Weighted clusters for the spin-1/2 J–Q model on the tetragonal lattice, J = (0.4, 1), Q = 1

Spins 1/2 sit on the infinite tetragonal lattice (square layers in a simple stack). Its 3D cell has one site (A), and A(1,0,0) is A shifted by (1,0,0) cells. Each cell's three bonds form two symmetry classes:
class 1, J₁ = 0.4: A–A(1,0,0), A–A(0,1,0) (in a layer, making sheets)
class 2, J₂ = 1: A–A(0,0,1) (between layers, making chains)
H = Σ J Sᵢ·Sⱼ − Q Σ R counts each bond once, with Q = 1 and ħ = 1. Each cell has a term R on the rings A–A(0,0,1)–A(0,1,1)–A(0,1,0) and A–A(0,0,1)–A(1,0,1)–A(1,0,0). On a ring 1–2–3–4, R = Π₁₂Π₃₄ + Π₁₄Π₂₃, with the singlet projector Πᵢⱼ = 1/4 − Sᵢ·Sⱼ. Bound the ground-state energy per site, e.

Bounds are rounded outwards (lower ones down, upper ones up). Unless stated otherwise, gaps and percentages come from the printed numbers.

Let c₁, c₂ be the means of ⟨S·S⟩ over each class and r that of ⟨R⟩ over the rings. Then e = 0.8 c₁ + c₂ − 2r. One bond has S·S = −3/4, 1/4 at total spin 0, 1, with levels −0.3, 0.1 in class 1; −0.75, 0.25 in class 2. R lies between 0 and 3/2. Term by term, e ≥ −2 × 0.3 − 0.75 − 2 × 1.5 = −4.3500.

Any state bounds e from above. These repeat a unit along the given cell vectors, perhaps with commuting or disjoint gates on top, so that interval arithmetic can evaluate them on the infinite lattice.
optimized unit | repeated by | e ≤
two unentangled spins | (1,1,0) (1,0,1) (0,1,1) | −1.45 + 10⁻⁶
one 16-site cluster | (2,−1,−1) (1,2,1) (0,2,−2) | −1.8003
one 16-site cluster joined by four 4-site gates | (2,2,0) (2,−1,1) (1,−1,−2) | −1.8808

For Anderson's cluster bound, spread one cell's total couplings, 0.8 for c₁, 1 for c₂ and −2 for r, over the matching terms in a cluster, to make an operator W. Averaged over its symmetry copies, ⟨W⟩ = e in the ground state, so e ≥ λ for its lowest eigenvalue λ. The weights can be tuned, and other terms added with weights that cancel over equivalent places, since neither changes that average. These are six of 43 clusters tried with tuned weights, each the best trade-off of bound and simplicity in its size range, except IV, picked as a weaker contrast:
I, a class-1 bond with four of its ten neighbours: A, A(1,0,0), A(0,0,1), A(0,0,−1), A(1,0,1), A(1,0,−1)
II, A with five of its six neighbours and two further sites: A, A(−1,0,0), A(0,0,1), A(0,0,−1), A(0,1,0), A(0,−1,0), A(−1,0,1), A(−1,0,−1)
III, A with its six neighbours and four further sites: A, A(−1,0,0), A(0,0,1), A(0,0,−1), A(1,0,0), A(0,1,0), A(0,−1,0), A(0,1,1), A(0,1,−1), A(0,−1,1), A(0,−1,−1)
IV, a class-1 square with eight of its 16 neighbours: A, A(1,0,0), A(1,1,0), A(0,1,0), A(0,0,1), A(0,0,−1), A(1,0,1), A(1,0,−1), A(0,1,1), A(0,1,−1), A(1,1,1), A(1,1,−1)
V, A with its six neighbours and six further sites: A, A(−1,0,0), A(0,0,1), A(0,0,−1), A(1,0,0), A(0,1,0), A(0,−1,0), A(−1,0,1), A(−1,0,−1), A(0,1,1), A(0,1,−1), A(0,−1,1), A(0,−1,−1)
VI, A with its six neighbours and eight further sites: A, A(0,0,1), A(0,0,−1), A(1,0,0), A(−1,0,0), A(0,1,0), A(0,−1,0), A(1,0,1), A(1,0,−1), A(−1,0,1), A(−1,0,−1), A(0,1,1), A(0,1,−1), A(0,−1,1), A(0,−1,−1)

The table has certified lower bounds on e, with the number of free weights in brackets. The gap is from a row's best bound to the best trial state's energy, relative to 1.6308, that state's depth below the infinite-temperature energy −0.25.
cluster | sites | bonds by class | equal weights | tuned weights | added pair terms | added four-site terms | gap | seconds
I | 6 | 3+4 | −3.4547 | −3.3315 (1) | none free | none free | 89% | <0.1
II | 8 | 5+4 | −3.2493 | −2.4137 (3) | −2.3738 (6) | −2.3715 (17) | 30% | 0.2
III | 11 | 8+6 | −2.6505 | −2.2682 (3) | −2.2205 (8) | −2.2098 (39) | 20% | 2
IV | 12 | 12+8 | −2.5649 | −2.3814 (1) | −2.3807 (2) | −2.3756 (14) | 30% | 0.8
V | 13 | 10+8 | −2.4769 | −2.2196 (7) | −2.1655 (21) | not run | 17% | 1
VI | 15 | 12+10 | −2.3862 | −2.1892 (2) | −2.1504 (6) | not run | 17% | 5
On VI, tuned weights close 39% of the gap from −2.3862 and added pair terms 7.7%. The 11 sites of III beat the 12 of IV by 0.1658.

Number the sites of VI from 1 to 15. Each row's terms share its weight evenly.
for | terms | equal weight | mean in a ground state of that W | tuned weight
c₁ | 1–4, 1–5, 1–6, 1–7 | 4/15 | −0.184 | 2.07
c₁ | 2–8, 2–10, 2–12, 2–14, 3–9, 3–11, 3–13, 3–15 | 8/15 | −0.271 | −1.27
c₂ | 1–2, 1–3 | 0.2 | −0.404 | 1.77
c₂ | 4–8, 4–9, 5–10, 5–11, 6–12, 6–13, 7–14, 7–15 | 0.8 | −0.470 | −0.77
r | 1–2–8–4, 1–2–12–6, 3–1–4–9, 3–1–6–13, 5–10–2–1, 7–14–2–1, 11–5–1–3, 15–7–1–3 | −2 | 0.868 | −2
Equal weights let c₁ be −0.271 on 2–8 but −0.184 on the equivalent 1–4. Tuning gives these two terms the weights −0.16 and 0.52, and both means become −0.209 in a mixture of the tuned W's lowest states. For total Sᶻ = 1/2, 3/2, 5/2, 7/2, 9/2, W's lowest levels are −2.1893, −2.1893, −2.1893, −2.0954, −1.9933, and no other sector goes below the least of them. With these rounded weights, interval Cholesky factorization proves W ≥ −2.1894, so e ≥ −2.1894. The table's −2.1892 comes from a separate certificate, with the weights tuned to seven decimals.

That optimum still tells apart operators that the lattice makes equivalent. Added terms equalize the sets (a), (b) and (c) in turn, each the best of up to four tried, using three of the four further free weights.
set | added terms | mean just before its turn | weight
(a) | S·S on 1–8, 1–9, 1–10, 1–11, 1–12, 1–13, 1–14, 1–15 | 0.148 | −1.15
(a) | S·S on 2–4, 2–5, 2–6, 2–7, 3–4, 3–5, 3–6, 3–7 | 0.189 | 1.15
(b) | S·S on 4–6, 4–7, 5–6, 5–7 | 0.171 | −0.13
(b) | S·S on 8–12, 8–14, 9–13, 9–15, 10–12, 10–14, 11–13, 11–15 | 0.209 | 0.13
(c) | S·S on 4–5, 6–7 | 0.169 | −0.07
(c) | S·S on 8–10, 9–11, 12–14, 13–15 | 0.207 | 0.07
The five earlier weights are now 2.09, −1.29, 2.11, −1.11, −2. With this rounding, W ≥ −2.1508, so e ≥ −2.1508, a gain of 0.0386. With unrounded weights, the three steps bring 82%, 12% and 6% of the gain. The table's −2.1504 comes from a separate certificate, with all six free weights tuned to seven decimals.

The best lower bound is the table's entry for VI with added pair terms, whose certificate isn't printed. So −2.1504 ≤ e ≤ −1.8808, which is 0.4308 to 0.7004 below the unentangled state's −1.45. Diagonalizing 16 sites with periods (2,−1,−1) (1,2,1) (0,2,−2) gives an uncertified −2.0820.
uncertified mean | optimum of cluster VI | best trial state | difference × coefficient in e
c₁ | −0.1966 | −0.1887 | 0.0063
c₂ | −0.4289 | −0.3966 | 0.0323
r | 0.7821 | 0.6666 | 0.2310
The last column adds up to 0.2696, which is cluster VI's gap.

Retuning cluster V, without added terms, at other values of Q gives these bounds, beside its uncertified means:
Q | e ≥ | c₁ | c₂ | r
0.25 | −1.0149 | −0.24 | −0.43 | 0.79
0.5 | −1.4129 | −0.22 | −0.43 | 0.80
0.75 | −1.8151 | −0.21 | −0.43 | 0.81
1.25 | −2.6257 | −0.20 | −0.43 | 0.81
1.5 | −3.0325 | −0.20 | −0.43 | 0.81
2 | −3.8476 | −0.19 | −0.43 | 0.82
Used as a trial state at another Q, the original ground state has energy e + (−2r)(Q − 1), which can't be below that row's bound. Since e ≤ −1.8808, Q = 2 gives r ≤ (−3.8476 + 1.8808)/(−2) ≤ 0.984 and Q = 0.25 gives r ≥ (−1.0149 + 1.8808)/1.5 ≥ 0.577.